Anticommuting sets for the Majorana–Hubbard model on a graph of six sites and eight bonds

The γᵢ are Hermitian, with γᵢγⱼ + γⱼγᵢ = 2δᵢⱼ, and act on 8 states, of both fermion parities. A string is a Hermitian product such as iγ₁γ₂, and squares to 1. Enclose the lowest eigenvalue E₀ of
  (a) H = iγ₁γ₂ − iγ₂γ₃ − iγ₂γ₄ − iγ₂γ₅ − 2iγ₂γ₆ − iγ₃γ₆ − iγ₄γ₆ − iγ₅γ₆ − 2γ₂γ₃γ₄γ₆ − 2γ₂γ₄γ₅γ₆
  (b) H = iγ₁γ₂ + iγ₂γ₃ + iγ₂γ₄ + iγ₂γ₅ + iγ₂γ₆ + iγ₃γ₆ + iγ₄γ₆ + iγ₅γ₆ − 2γ₁γ₂γ₅γ₆ − 2γ₂γ₃γ₄γ₆ − 2γ₂γ₃γ₅γ₆ − 2γ₂γ₄γ₅γ₆

Bounds are rounded outwards (lower ones down, upper ones up). Percentages come from the rounded numbers as printed.

(a) Giving each term its own lowest eigenvalue, E₀ ≥ −13. These terms anticommute:
  iγ₁γ₂ with iγ₂γ₃, iγ₂γ₄, iγ₂γ₅, iγ₂γ₆, γ₂γ₃γ₄γ₆, γ₂γ₄γ₅γ₆
  iγ₂γ₃ with iγ₂γ₄, iγ₂γ₅, iγ₂γ₆, iγ₃γ₆, γ₂γ₄γ₅γ₆
  iγ₂γ₄ with iγ₂γ₅, iγ₂γ₆, iγ₄γ₆
  iγ₂γ₅ with iγ₂γ₆, iγ₅γ₆, γ₂γ₃γ₄γ₆
  iγ₂γ₆ with iγ₃γ₆, iγ₄γ₆, iγ₅γ₆
  iγ₃γ₆ with iγ₄γ₆, iγ₅γ₆, γ₂γ₄γ₅γ₆
  iγ₄γ₆ with iγ₅γ₆
  iγ₅γ₆ with γ₂γ₃γ₄γ₆
  γ₂γ₃γ₄γ₆ with γ₂γ₄γ₅γ₆
A sum Σ aP of mutually anticommuting strings squares to Σ a², so it is at least −√(Σ a²). Splitting the terms into such groups,
  iγ₁γ₂ − 2γ₂γ₃γ₄γ₆ − 2γ₂γ₄γ₅γ₆ ≥ −√(1 + 4 + 4) = −3
  −iγ₂γ₃ − iγ₂γ₄ − iγ₂γ₅ ≥ −√(1 + 1 + 1) = −√3
  −2iγ₂γ₆ − iγ₃γ₆ − iγ₄γ₆ − iγ₅γ₆ ≥ −√(4 + 1 + 1 + 1) = −√7
and E₀ ≥ −3 − √3 − √7 ≥ −7.3779.

Putting a = ⟨P⟩ gives Σ⟨P⟩² ≤ 1 on any such set. These inequalities can be added with weights, even where the sets overlap. The weighted sets
  2 × {iγ₁γ₂, iγ₂γ₃, iγ₂γ₄, iγ₂γ₅, iγ₂γ₆}
  2 × {iγ₂γ₆, iγ₃γ₆, iγ₄γ₆, iγ₅γ₆}
  3 × {iγ₁γ₂, γ₂γ₃γ₄γ₆, γ₂γ₄γ₅γ₆}
add up to 5⟨iγ₁γ₂⟩² + 2⟨iγ₂γ₃⟩² + 2⟨iγ₂γ₄⟩² + 2⟨iγ₂γ₅⟩² + 4⟨iγ₂γ₆⟩² + 2⟨iγ₃γ₆⟩² + 2⟨iγ₄γ₆⟩² + 2⟨iγ₅γ₆⟩² + 3⟨γ₂γ₃γ₄γ₆⟩² + 3⟨γ₂γ₄γ₅γ₆⟩² ≤ 7. By Cauchy–Schwarz, with each squared coupling divided by its coefficient in that sum,
  ⟨H⟩² ≤ 7·(1/5 + 1/2 + 1/2 + 1/2 + 4/4 + 1/2 + 1/2 + 1/2 + 4/3 + 4/3) = 721/15,
so E₀ ≥ −6.9331.

For an upper bound, start from the uniform mixture with iγ₄γ₅ = −1, iγ₂γ₆ = 1. With c = cos θ and s = sin θ, U = exp(iθG/2) has U†PU = cP + i·sPG if P anticommutes with G. Apply U in turn for
  G = iγ₃γ₅, c₁ = 21/29, s₁ = 20/29
  G = iγ₅γ₆, c₂ = 15/17, s₂ = −8/17
  G = iγ₂γ₃, c₃ = 12/13, s₃ = 5/13
Only products of the fixed strings have nonzero means in the starting state, so ⟨iγ₁γ₂⟩ = ⟨iγ₂γ₃⟩ = ⟨iγ₅γ₆⟩ = 0, ⟨iγ₂γ₄⟩ = s₁s₃ = 100/377, ⟨iγ₂γ₅⟩ = −s₂c₃ = 96/221, ⟨iγ₂γ₆⟩ = c₂c₃ = 180/221, ⟨iγ₃γ₆⟩ = c₂s₃ = 75/221, ⟨iγ₄γ₆⟩ = −c₁s₂ = 168/493, ⟨γ₂γ₃γ₄γ₆⟩ = s₁c₂ = 300/493, ⟨γ₂γ₄γ₅γ₆⟩ = c₁c₃ = 252/377. This gives ⟨H⟩ = −100/377 − 96/221 − 2·(180/221) − 75/221 − 168/493 − 2·(300/493) − 2·(252/377) ≤ −5.5626.

Hence −6.9331 ≤ E₀ ≤ −5.5626, a gap of 25% of the trial energy's depth below the spectrum's mean (at 0). Numerically (uncertified) E₀ ≈ −5.9473, so the lower bound has 72% of the slack. In the numerical ground state the sets have Σ⟨P⟩² ≈ 1.00, 0.95, 0.93. Equality in the bound would need, among other things, ⟨iγ₂γ₃⟩ ≈ 0.50, ⟨iγ₅γ₆⟩ ≈ 0.50 and ⟨iγ₂γ₄⟩ ≈ 0.50, where that state has −0.08, 0.03 and 0.33.

(b) Term by term, E₀ ≥ −16. These terms anticommute:
  iγ₁γ₂ with iγ₂γ₃, iγ₂γ₄, iγ₂γ₅, iγ₂γ₆, γ₂γ₃γ₄γ₆, γ₂γ₃γ₅γ₆, γ₂γ₄γ₅γ₆
  iγ₂γ₃ with iγ₂γ₄, iγ₂γ₅, iγ₂γ₆, iγ₃γ₆, γ₁γ₂γ₅γ₆, γ₂γ₄γ₅γ₆
  iγ₂γ₄ with iγ₂γ₅, iγ₂γ₆, iγ₄γ₆, γ₁γ₂γ₅γ₆, γ₂γ₃γ₅γ₆
  iγ₂γ₅ with iγ₂γ₆, iγ₅γ₆, γ₂γ₃γ₄γ₆
  iγ₂γ₆ with iγ₃γ₆, iγ₄γ₆, iγ₅γ₆
  iγ₃γ₆ with iγ₄γ₆, iγ₅γ₆, γ₁γ₂γ₅γ₆, γ₂γ₄γ₅γ₆
  iγ₄γ₆ with iγ₅γ₆, γ₁γ₂γ₅γ₆, γ₂γ₃γ₅γ₆
  iγ₅γ₆ with γ₂γ₃γ₄γ₆
  γ₁γ₂γ₅γ₆ with γ₂γ₃γ₅γ₆, γ₂γ₄γ₅γ₆
  γ₂γ₃γ₄γ₆ with γ₂γ₃γ₅γ₆, γ₂γ₄γ₅γ₆
  γ₂γ₃γ₅γ₆ with γ₂γ₄γ₅γ₆
Grouping the terms,
  iγ₁γ₂ − 2γ₂γ₃γ₄γ₆ − 2γ₂γ₃γ₅γ₆ − 2γ₂γ₄γ₅γ₆ ≥ −√(1 + 4 + 4 + 4) = −√13
  iγ₂γ₃ + iγ₂γ₄ + iγ₂γ₅ + iγ₂γ₆ ≥ −√(1 + 1 + 1 + 1) = −2
  iγ₃γ₆ + iγ₄γ₆ − 2γ₁γ₂γ₅γ₆ ≥ −√(1 + 1 + 4) = −√6
  iγ₅γ₆ ≥ −1
and E₀ ≥ −3 − √6 − √13 ≥ −9.0551.

The weighted sets
  1 × {iγ₁γ₂, iγ₂γ₃, iγ₂γ₄, iγ₂γ₅, iγ₂γ₆}
  1 × {iγ₂γ₅, iγ₅γ₆, γ₂γ₃γ₄γ₆}
  1 × {iγ₂γ₆, iγ₃γ₆, iγ₄γ₆, iγ₅γ₆}
  2 × {iγ₂γ₄, iγ₄γ₆, γ₁γ₂γ₅γ₆, γ₂γ₃γ₅γ₆}
  3 × {iγ₁γ₂, γ₂γ₃γ₄γ₆, γ₂γ₃γ₅γ₆, γ₂γ₄γ₅γ₆}
  2 × {iγ₂γ₃, iγ₃γ₆, γ₁γ₂γ₅γ₆, γ₂γ₄γ₅γ₆}
add up to 4⟨iγ₁γ₂⟩² + 3⟨iγ₂γ₃⟩² + 3⟨iγ₂γ₄⟩² + 2⟨iγ₂γ₅⟩² + 2⟨iγ₂γ₆⟩² + 3⟨iγ₃γ₆⟩² + 3⟨iγ₄γ₆⟩² + 2⟨iγ₅γ₆⟩² + 4⟨γ₁γ₂γ₅γ₆⟩² + 4⟨γ₂γ₃γ₄γ₆⟩² + 5⟨γ₂γ₃γ₅γ₆⟩² + 5⟨γ₂γ₄γ₅γ₆⟩² ≤ 10. By Cauchy–Schwarz,
  ⟨H⟩² ≤ 10·(1/4 + 1/3 + 1/3 + 1/2 + 1/2 + 1/3 + 1/3 + 1/2 + 4/4 + 4/4 + 4/5 + 4/5) = 401/6,
so E₀ ≥ −8.1752.

For an upper bound, start from the state with iγ₃γ₄ = 1, iγ₁γ₅ = iγ₂γ₆ = −1. Apply U in turn for
  G = iγ₄γ₆, c₁ = 4/5, s₁ = −3/5
  G = iγ₄γ₅, c₂ = 15/17, s₂ = 8/17
  G = iγ₁γ₆, c₃ = 12/13, s₃ = 5/13
  G = γ₃γ₄γ₅γ₆, c₄ = 24/25, s₄ = 7/25
Then ⟨iγ₁γ₂⟩ = −c₁s₃ = −4/13, ⟨iγ₂γ₃⟩ = s₁s₃s₄ = −21/325, ⟨iγ₂γ₄⟩ = s₁c₂c₄ + s₂c₃s₄ = −2136/5525, ⟨iγ₂γ₅⟩ = s₁s₂c₄ − c₂c₃s₄ = −13788/27625, ⟨iγ₂γ₆⟩ = −c₁c₃c₄ = −1152/1625, ⟨iγ₃γ₆⟩ = s₁c₃ = −36/65, ⟨iγ₄γ₆⟩ = −s₂s₃ = −40/221, ⟨iγ₅γ₆⟩ = c₂s₃ = 75/221, ⟨γ₁γ₂γ₅γ₆⟩ = c₁c₂ = 12/17, ⟨γ₂γ₃γ₄γ₆⟩ = c₂c₃c₄ + s₁s₂s₄ = 19416/27625, ⟨γ₂γ₃γ₅γ₆⟩ = s₂c₃c₄ − s₁c₂s₄ = 3123/5525, ⟨γ₂γ₄γ₅γ₆⟩ = −s₁s₃c₄ = 72/325. This gives ⟨H⟩ = −4/13 − 21/325 − 2136/5525 − 13788/27625 − 1152/1625 − 36/65 − 40/221 + 75/221 − 2·(12/17) − 2·(19416/27625) − 2·(3123/5525) − 2·(72/325) ≤ −6.7534.

Hence −8.1752 ≤ E₀ ≤ −6.7534, a gap of 21% of the trial energy's depth below the spectrum's mean (at 0). Numerically E₀ ≈ −6.9690, so the lower bound has 85% of the slack. In the ground state the sets have Σ⟨P⟩² ≈ 1.00, 0.88, 0.94, 0.97, 0.94, 0.91. Equality in the bound would need, among other things, ⟨iγ₅γ₆⟩ ≈ −0.61, ⟨iγ₂γ₃⟩ ≈ −0.41 and ⟨iγ₁γ₂⟩ ≈ −0.31, where that state has 0.22, 0.07 and −0.14.